Building the Kantorovich potential of three electrons on 8 sites of a kagome lattice

A finite lattice model has three electrons, at most one per site. Along two unit vectors at 60°, the sites are A (4,0), B (2,1), C (3,1), D (4,1), E (2,2), F (0,3), G (1,3), H (2,3):

       A
    B C D
     E
  F G H

The gate-screened pair energy 200(1/r − 1/√(r² + 9)) is rounded to w = 137, 58, 45, 26, 20, 14, 13 at squared distances r² = 1, 3, 4, 7, 9, 12, 13. The mean occupations are ρ = A 0.8, B 0.35, C 0.7, D 0.4, E 0.3, F 0.1, G 0.15, H 0.2. A plan is a mixture of configurations (lists of occupied sites) with these means, and V is the least mean repulsion of any plan. No quantum state with these occupations has less.

The pair energies are
   B   C   D   E  F   G   H
A 58 137 137  45 13  20  26
B    137  45 137 45  58  45
C        137 137 26  45  58
D             58 14  26  45
E                58 137 137
F                   137  45
G                       137

Given any potential u on the sites, call a configuration's repulsion minus its sum of u its net energy. If c is the lowest of the 56 net energies, averaging gives V ≥ c + Σ u_i ρ_i. Start from u = 0. The lowest configuration is AFH, so V ≥ c = 13 + 26 + 45 = 84.

If every lowest configuration has at most k electrons in a set S, but ρ(S) > k, raising u on S by δ gains δ(ρ(S) − k), until a fuller configuration ties. Each step scans many sets for an S with a large gain. It lists the configurations that are lowest, then one that ties with them soonest and its present net energy.
1. S = ACD has ρ = 1.9 but gets 1 from AFH. ADF has 2 there, at 164, so δ = 80. Now u = (80, 0, 80, 80, 0, 0, 0, 0), c = 4, V ≥ 156.
2. S = ABCDE has ρ = 2.55 but gets at most 2 from ADF, AFH. ABD has 3 there, at 240 − 80 − 80 = 80, so δ = 76. Now u = (156, 76, 156, 156, 76, 0, 0, 0), c = −148, V ≥ 197.8.
3. S = BCE has ρ = 1.35 but gets at most 1 from ABD, ADE, ADF. ACE has 2 there, at 319 − 156 − 156 − 76 = −69, so δ = 79. Now u = (156, 155, 235, 156, 155, 0, 0, 0), c = −227, V ≥ 225.45.
4. S = GH has ρ = 0.35 but gets none from ABD, ACE, ADE, BCD. ACG has 1 there, at 202 − 156 − 235 = −189, so δ = 38. Now u = (156, 155, 235, 156, 155, 0, 38, 38), c = −227, V ≥ 238.75.
5. S = ACDFH has ρ = 2.2 but gets 2 from ABD, ACE, ACG, ADE, BCD. ACF has 3 there, at 176 − 156 − 235 = −215, so δ = 12. Now u = (168, 155, 247, 168, 155, 12, 38, 50), c = −251, V ≥ 241.15.
6. S = H has ρ = 0.2 but gets none from ABD, ACE, ACF, ACG, ADE, BCD. ABH has 1 there, at 129 − 168 − 155 − 50 = −244, so δ = 7. Now u = (168, 155, 247, 168, 155, 12, 38, 57), c = −251, V ≥ 242.55.

The lowest configurations can now be mixed into ρ, and such a plan attains the bound:
probability | configuration | repulsion | sum of u
0.2 | BCD | 137 + 45 + 137 = 319 | 570
0.15 | ACE | 137 + 45 + 137 = 319 | 570
0.15 | ACG | 137 + 20 + 45 = 202 | 453
0.15 | ADE | 137 + 45 + 58 = 240 | 491
0.1 | ABH | 58 + 26 + 45 = 129 | 380
0.1 | ACF | 137 + 13 + 26 = 176 | 427
0.1 | ACH | 137 + 26 + 58 = 221 | 472
0.05 | ABD | 58 + 137 + 45 = 240 | 491
Hence V = 0.2·319 + 0.15·319 + 0.15·202 + 0.15·240 + 0.1·129 + 0.1·176 + 0.1·221 + 0.05·240 = 242.55, which is 92.34 below the mean field, Σ_{i<j} w_ij ρ_i ρ_j ≈ 334.89. Relative to that 92.34, the gap was 172% initially, 94% after step 1, 19% after step 3 and 1.5% after step 5.

Other starting points would have given:
trial potential | u, rounded | lowest | V ≥ | gap
the Hartree potential Σ_{j≠i} w_ij ρ_j | 194, 224, 274, 253, 257, 97, 160, 161 | BDG | 161.6 | 88%
the Fermi–Amaldi potential, 2/3 of Σ_{j≠i} w_ij ρ_j | 129, 149, 183, 169, 171, 65, 107, 108 | BDG | 150.5 | 99.69%
the potential of ρ less the one unit of charge nearest the site (its own first) | 167, 135, 233, 171, 161, 39, 64, 79 | CDF | 223.95 | 20%